Proving Temple's hypothesis for ¹Σg⁺, ³Σu⁺ and ¹Σu⁺ in C₂¹⁰⁺ at R = 0.2 bohr

Two electrons move in the continuum around fixed nuclei: C(1) and C(2) are a distance R apart, where R = 0.2. In atomic units Ĥ = h₁ + h₂ + 1/r₁₂, with h = −∇²/2 − 6/r_C(1) − 6/r_C(2). Energies omit the nuclear repulsion, 36/0.2 = 180. The point group is D∞h, of whose rotations about the z axis only multiples of 45° are used to sort the states. In each of the sectors ¹Σg⁺ (totally symmetric), ³Σu⁺ (transforming like z) and ¹Σu⁺, the levels are E₀ ≤ E₁ ≤ …, with each multiplet counted once. How much repulsion must a bound on E₁ keep for Temple's inequality to bound E₀?

Bounds are rounded outwards (lower ones and ρ down, upper ones up). Gaps and widths come from the printed numbers, and the gaps are rounded up.

For a normalized ψ of K symmetrized correlated Gaussians, λ = ⟨Ĥ⟩ is an upper bound and r = (Ĥ − λ)ψ is the residual. If λ < ρ ≤ E₁, then (Ĥ − E₀)(Ĥ − ρ) ≥ 0, which gives Temple's E₀ ≥ λ − ‖r‖²/(ρ − λ). Even with half its kinetic energy, h is certified to stay above −74. So with T the electrons' kinetic energy and any s > 0, Ĥ + c ≥ (T + s)/2 for c = 148 + s/2. Dividing the product by Ĥ + c discounts the residual's short wavelengths, and gives the weighted bound E₀ ≥ λ − μ(ρ + c)/(ρ − λ) for a certified μ ≥ 2⟨r|(T + s)⁻¹|r⟩. Both norms are rounded up far enough to cover the rounding of λ.

The states of h below −3.7 are counted by the eigenvalues above 1 of its Birman–Schwinger kernel. Expanding that in 1300 Sturmians, with a bound on the rest, shows that eigenvalue number 31 is at most 0.911, so there are only 30: 6×σg + 4×σu + 4×πu + 2×πg + 2×δg + δu + φu. Gaussian orbitals |i⟩ approximate those, and 2×σu + 2×πu + δg + πg + 2×σg more, marked °, allow for correlation. Bounds on their residuals prove h ≥ Σ eᵢ|i⟩⟨i| − 3.7(1 − P), where P projects on all 42. These are the main ones used below, with their radius about the centre of charge and their e:

orbital | √⟨r²⟩ | e
1σg | 0.207 | −49.044
1σu | 0.388 | −21.191
1πu | 0.493 | −16.755
2σg | 0.659 | −14.699
2σu | 1.0 | −8.798
3σg | 0.91 | −8.157
4σg | 1.4 | −6.973
3σu | 1.9 | −4.818
4σu | 1.6 | −4.522
6σg | 2.3 | −4.056
5σu° | 1.2 | −1.634
7σg° | 0.66 | 1.436
8σg° | 0.80 | 2.295
6σu° | 0.31 | 29.466

Without repulsion a configuration has its bare energy, the sum of its e. A state with an electron outside P is only known to lie above −49.044 − 3.7 = −52.744, a ceiling on every bound from these orbitals. Bazley's projection restores part of the repulsion: by Cauchy–Schwarz, 1/r₁₂ is at least the operator that is (Q r₁₂ Q)⁻¹ on a set Q of configurations and 0 elsewhere, so that replacement lowers every level. A bound is set either by an eigenvalue of the matrix inside Q or by something left outside. Q starts from the lowest two configurations. Each later step adds the lowest one outside if that holds the bound down, and otherwise the one that gains most at that step. The first few give a certificate: with their bare energies D on a diagonal and a rounded matrix M ≥ Q r₁₂ Q, completing squares in D + M⁻¹ − x leaves as many negative ones as there are eigenvalues below x. That is done with the exact M⁻¹ and shown rounded, without terms under 0.0005, and rounding M and x can leave it a little below the table's row for the same configurations. The conclusions use each table's last row, and not these short certificates. Each table also shows how far below λ the two bounds on E₀ fall with that ρ, rounded up.

¹Σg⁺ has 8·9/2 (σg⊗σg) + 6·7/2 (σu⊗σu) + 6·7/2 (πu⊗πu) + 3·4/2 (πg⊗πg) + 3·4/2 (δg⊗δg) + 1·2/2 (δu⊗δu) + 1·2/2 (φu⊗φu) = 92 configurations. With K = 128 (21 s), λ = −93.2077789, ‖r‖² = 11.5, s = 50, c = 173 and μ = 4.63×10⁻⁶.

added to Q | its bare energy | ρ set by | ρ | ρ − λ | Temple gap | weighted gap
nothing |  | 1σg 2σg | −63.743 | 29.4647789 | 0.391 | 0.0000172
(1σg)² | −49.044 − 49.044 = −98.088 | 1σg 2σg | −63.743 | 29.4647789 | 0.391 | 0.0000172
1σg 2σg | −49.044 − 14.699 = −63.743 | Q's matrix | −62.116 | 31.0917789 | 0.370 | 0.0000166
1σg 4σg | −49.044 − 6.973 = −56.017 | Q's matrix | −62.050 | 31.1577789 | 0.370 | 0.0000165
1σg 8σg° | −49.044 + 2.295 = −46.749 | Q's matrix | −61.947 | 31.2607789 | 0.368 | 0.0000165
1σg 6σg | −49.044 − 4.056 = −53.100 | Q's matrix | −61.866 | 31.3417789 | 0.367 | 0.0000165
(1πu)² | −16.755 − 16.755 = −33.510 | Q's matrix | −61.837 | 31.3707789 | 0.367 | 0.0000165
all 92 |  | Q's matrix | −61.730 | 31.4777789 | 0.366 | 0.0000164

Dropping the repulsion already gives ρ > λ. For the first three, with x = −62.055:

rows of M | rows of M⁻¹, to four decimals | diagonal of D + M⁻¹ − x
0.266  −0.072  −0.030 | 3.9083  0.4849  0.1562 | −32.1247
−0.072  0.638  −0.179 | 0.4849  1.6902  0.2428 | 0.0022
−0.030  −0.179  1.306 | 0.1562  0.2428  0.8026 | 6.8406

The quadratic form is about −32.125(v₁ − 0.015v₂ − 0.005v₃)² + 6.841(v₃ + 0.036v₂)² + 0.0008v₂². Outside Q nothing is below 1σg 3σg at −57.201, so E₁ ≥ −62.055, against the table's −62.050.

³Σu⁺ has 8·6 (σg⊗σu) + 6·3 (πu⊗πg) + 3·1 (δg⊗δu) = 69 configurations. With K = 128 (19 s), λ = −67.589645, ‖r‖² = 10.5, s = 50, c = 173 and μ = 1.82×10⁻⁵.

added to Q | its bare energy | ρ set by | ρ | ρ − λ | Temple gap | weighted gap
nothing |  | 1σg 2σu | −57.85 | 9.739645 | 1.08 | 0.000216
1σg 1σu | −49.044 − 21.191 = −70.235 | 1σg 2σu | −57.85 | 9.739645 | 1.08 | 0.000216
1σg 2σu | −49.044 − 8.798 = −57.842 | Q's matrix | −56.78 | 10.809645 | 0.972 | 0.000196
1σg 3σu | −49.044 − 4.818 = −53.862 | Q's matrix | −56.74 | 10.849645 | 0.968 | 0.000196
1σg 5σu° | −49.044 − 1.634 = −50.678 | Q's matrix | −56.66 | 10.929645 | 0.961 | 0.000194
1σg 6σu° | −49.044 + 29.466 = −19.578 | Q's matrix | −56.64 | 10.949645 | 0.959 | 0.000194
1σu 7σg° | −21.191 + 1.436 = −19.755 | Q's matrix | −56.64 | 10.949645 | 0.959 | 0.000194
all 69 |  | Q's matrix | −56.61 | 10.979645 | 0.957 | 0.000193

Dropping the repulsion already gives ρ > λ. For the first three, with x = −56.736:

rows of M | rows of M⁻¹, to four decimals | diagonal of D + M⁻¹ − x
0.443  −0.104  −0.041 | 2.3312  0.2768  0.0956 | −11.1678
−0.104  0.972  −0.278 | 0.2768  1.1091  0.1772 | 0.0031
−0.041  −0.278  1.804 | 0.0956  0.1772  0.5838 | 3.4578

The quadratic form is about −11.168(v₁ − 0.025v₂ − 0.009v₃)² + 3.459(v₃ + 0.052v₂)² + 0.0006v₂². Outside Q nothing is below 1σg 4σu at −53.566, so E₁ ≥ −56.736.

¹Σu⁺ has 8·6 (σg⊗σu) + 6·3 (πu⊗πg) + 3·1 (δg⊗δu) = 69 configurations. With K = 256 (66 s), λ = −66.5231715, ‖r‖² = 8.43, s = 50, c = 173 and μ = 7.11×10⁻⁶.

added to Q | its bare energy | ρ set by | ρ | ρ − λ | Temple gap | weighted gap
nothing |  | 1σg 2σu | −57.85 | 8.6731715 | 0.972 | 0.0000944
1σg 1σu | −49.044 − 21.191 = −70.235 | 1σg 2σu | −57.85 | 8.6731715 | 0.972 | 0.0000944
1σg 2σu | −49.044 − 8.798 = −57.842 | Q's matrix | −56.74 | 9.7831715 | 0.862 | 0.0000845
1σg 3σu | −49.044 − 4.818 = −53.862 | Q's matrix | −56.69 | 9.8331715 | 0.858 | 0.0000841
1σg 5σu° | −49.044 − 1.634 = −50.678 | Q's matrix | −56.58 | 9.9431715 | 0.848 | 0.0000833
1σg 6σu° | −49.044 + 29.466 = −19.578 | Q's matrix | −56.53 | 9.9931715 | 0.844 | 0.0000829
1σu 2σg | −21.191 − 14.699 = −35.890 | Q's matrix | −56.51 | 10.0131715 | 0.842 | 0.0000828
all 69 |  | Q's matrix | −56.47 | 10.0531715 | 0.839 | 0.0000825

Dropping the repulsion already gives ρ > λ. For the first three, with x = −56.685:

rows of M | rows of M⁻¹, to four decimals | diagonal of D + M⁻¹ − x
0.358  −0.127  −0.054 | 2.9723  0.4377  0.1576 | −10.5777
−0.127  0.964  −0.282 | 0.4377  1.1516  0.1933 | −0.0054
−0.054  −0.282  1.802 | 0.1576  0.1933  0.5899 | 3.4129

The quadratic form is about −10.578(v₁ − 0.041v₂ − 0.015v₃)² + 3.415(v₃ + 0.059v₂)² + 0.0010v₂². Outside Q nothing is below 1σg 4σu at −53.566, so E₁ ≥ −56.685.

Below, E₀ is enclosed by λ and the smallest gap. Separate Ritz calculations bound E₁ from above. The width of E₀'s enclosure is given relative to the ionization energy (the ion's ground energy, from a separate trial function, less this level's upper bound: −49.043 + 93.207 = 44.164 for ¹Σg⁺, −49.043 + 67.589 = 18.546 for ³Σu⁺, −49.043 + 66.523 = 17.480 for ¹Σu⁺).

sector | leading configurations of E₀ → E₁ (uncertified) | E₀ | width | E₁ | E₁ − E₀
¹Σg⁺ | (1σg)² (over 99%) → 1σg 2σg (99%) | [−93.2077953, −93.2077789] | 0.000037% | [−61.73, −61.642] | [31.477, 31.566]
³Σu⁺ | 1σg 1σu (over 99%) → 1σg 2σu (98%) | [−67.589838, −67.589645] | 0.0010% | [−56.61, −56.581] | [10.979, 11.009]
¹Σu⁺ | 1σg 1σu (98%) → 1σg 2σu (97%) | [−66.5232540, −66.5231715] | 0.00047% | [−56.47, −56.387] | [10.053, 10.137]

The second Ritz value of ψ's Gaussians, −61.292 in ¹Σg⁺, −56.459 in ³Σu⁺ and −56.355 in ¹Σu⁺, is above E₁ and would be a false ρ. The lowest triplet is ³Σu⁺, as the same methods give ³Πu ≥ −63.558, ³Σg⁺ ≥ −61.998, ³Πg ≥ −55.862 and at least −55.699 in every other sector.